The vertical singlet–triplet gap of 3-chloroaniline, by partitioning

3-Chloroaniline, C₆H₆ClN, is the planar ring C(NH₂)–CH–C(Cl)–CH–CH–CH, numbered 1 to 6 in that order, with N7 on C1 and Cl8 on C3. The ring atoms lie on a circle in the yz plane, with z pointing from its centre to C1 and numbers increasing from +z towards +y, and outside bonds are radial (120° angles within substituents). It has C1–C2 = 1.41, C2–C3 = 1.39, C3–C4 = 1.40, C4–C5 = 1.40, C5–C6 = 1.39, C6–C1 = 1.41, C1–N7 = 1.38, C3–Cl8 = 1.75, N–H = 1.01 and C–H = 1.09 Å. Ĥ is the Coulomb Hamiltonian of 10 π electrons (56 more are frozen) in 8 orbitals: π₁² π₂² π₃² π₄² π₅² of Hartree–Fock (RHF) in cc-pVDZ, and the 3 virtual π combinations closest to the STO-3G space. Its rounded integrals define a finite-basis problem, not the continuum one. Energies are in mEh, with totals counted from E(RHF) = −744.675 Eh. The Fock levels are π₁ −551 (21% on C1), π₂ −496 (47% on Cl8), π₃ −432 (28% on Cl8), π₄ −338 (30% on C2), π₅ −291 (29% on C4), π₆ 229 (31% on C3), π₇ 247 (35% on C1) and π₈ 460 (20% on C1). Percentages are uncertified weights of orbitals on atoms and, below, of vectors in excitations i → a of the RHF determinant (only the largest are listed). The active orbitals are then relaxed to minimize the mean energy of the two states below (CASSCF), and keep their names.

Bound G = E(triplet) − E(singlet) between the lowest states of each spin in these orbitals (labels in Cs), from growing sets of perturbatively selected configurations. Bounds are rounded outwards. Widths are taken from the printed bounds; other table entries, intermediate steps and diagnostics use unrounded values.

As an exception, the bounds on G come from the printed bounds on the two energies. The Ritz bound U is rounded up.

Each set starts from the heaviest configuration in its spin's lowest state, as found by an untimed diagonalization. The kept configurations give a Ritz bound U, with residual r. Replacing Ĥ's block among the others by anything smaller gives a lower bound, as a small Schur complement. Two choices are a flat floor q, and a scaled diagonal U + κ(D − U), with D each configuration's mean energy. The best q and κ are found from that whole block, and proved by Cholesky factorizations. For small r, the scaled bound is usually about U − e₂/κ, where e₂ = Σr²/(D − U) is the second-order correction.

The singlet (1176 ¹A′ states) starts from RHF's occupations. Its largest second-order terms are 12.6 (π₄ π₅ → π₆ π₇), 8.39 (π₄² → π₆²) and 7.66 (π₅² → π₇²). With a residual norm of 220.18 and q = 108, the flat bound is 55.14 − √(52.86² + 220.18²) ≈ −171.3.
kept | ms | U | ‖r‖ | q | flat bound | e₂ | κ | scaled bound | state that limits κ
1 | 390 | 2.3 | 220 | 108 | −171.3 | 65.0 | 0.23 | −145.7 | 36% π₅ → π₆
6 | 380 | −25.4 | 188 | 109 | −168.5 | 35.4 | 0.27 | −126.9 | 34% π₅ → π₆
23 | 370 | −44.9 | 146 | 112 | −148.1 | 19.5 | 0.30 | −106.2 | 33% π₅ → π₆
81 | 350 | −62.3 | 86.8 | 181 | −100.6 | 5.28 | 0.49 | −74.3 | 33% π₅ → π₆
220 | 360 | −67.6 | 45.7 | 357 | −73.6 | 1.17 | 0.60 | −69.8 | 3.4% π₁ π₃ π₄ π₅ → π₆² π₇²
530 | 680 | −68.80 | 20.8 | 375 | −69.97 | 0.216 | 0.67 | −69.15 | 4.9% π₁ π₂ π₃ → π₆ π₇²
With 220 kept, the scaled bound is 0.75 under the uncertified −69.048, and the flat one 4.6. Plain U − e₂ is no bound: with 1 kept it gives −62.7, above that −69.048.

The triplet (1512 ³A′ states) starts from π₅ → π₇. Left outside is a state that is 68% π₄ → π₆, too low for a useful κ. With a residual norm of 221.73 and q = 95, the flat bound is 134.50 − √(39.50² + 221.73²) ≈ −90.8.
kept | ms | U | ‖r‖ | q | flat bound | e₂ | κ | scaled bound | state that limits κ
1 | 420 | 174.0 | 222 | 95 | −90.8 | – | – | – | 68% π₄ → π₆
6 | 790 | 161.4 | 224 | 166 | −66.5 | 81.8 | 0.02 | −61.8 | 66% π₄ → π₇
26 | 760 | 113.2 | 182 | 202 | −39.6 | 33.9 | 0.22 | 4.8 | 26% π₃ → π₆
101 | 720 | 86.6 | 124 | 309 | 18.0 | 12.7 | 0.41 | 54.0 | 16% π₄ π₅ → π₇²
273 | 760 | 75.5 | 72.7 | 371 | 48.2 | 3.84 | 0.51 | 66.7 | 10% π₅² → π₆ π₇
688 | 1400 | 71.29 | 27.7 | 683 | 69.88 | 0.412 | 0.65 | 70.60 | 7.5% π₂ π₃ π₄ π₅ → π₆² π₇²
With 273 kept, the scaled bound is 4.1 under the uncertified 70.806, and the flat one 23. Plain U − e₂ is no bound: with 6 kept it gives 79.6, above that 70.806. Ignoring the signs outside the kept 273, as Gershgorin's discs do, would cut κ from 0.51 to −0.99.

Row by row, with the better lower bound, G lies in [−93.1, 319.7], [−36.4, 288.3], [49.7, 219.4], [116.3, 160.9], [134.3, 145.3] and [139.40, 140.44]. The last is [3.793, 3.822] eV, with a width of 0.74% of the uncertified |G| = 139.9 mEh. In this space the singlet is lower, as row 3 is the first to show.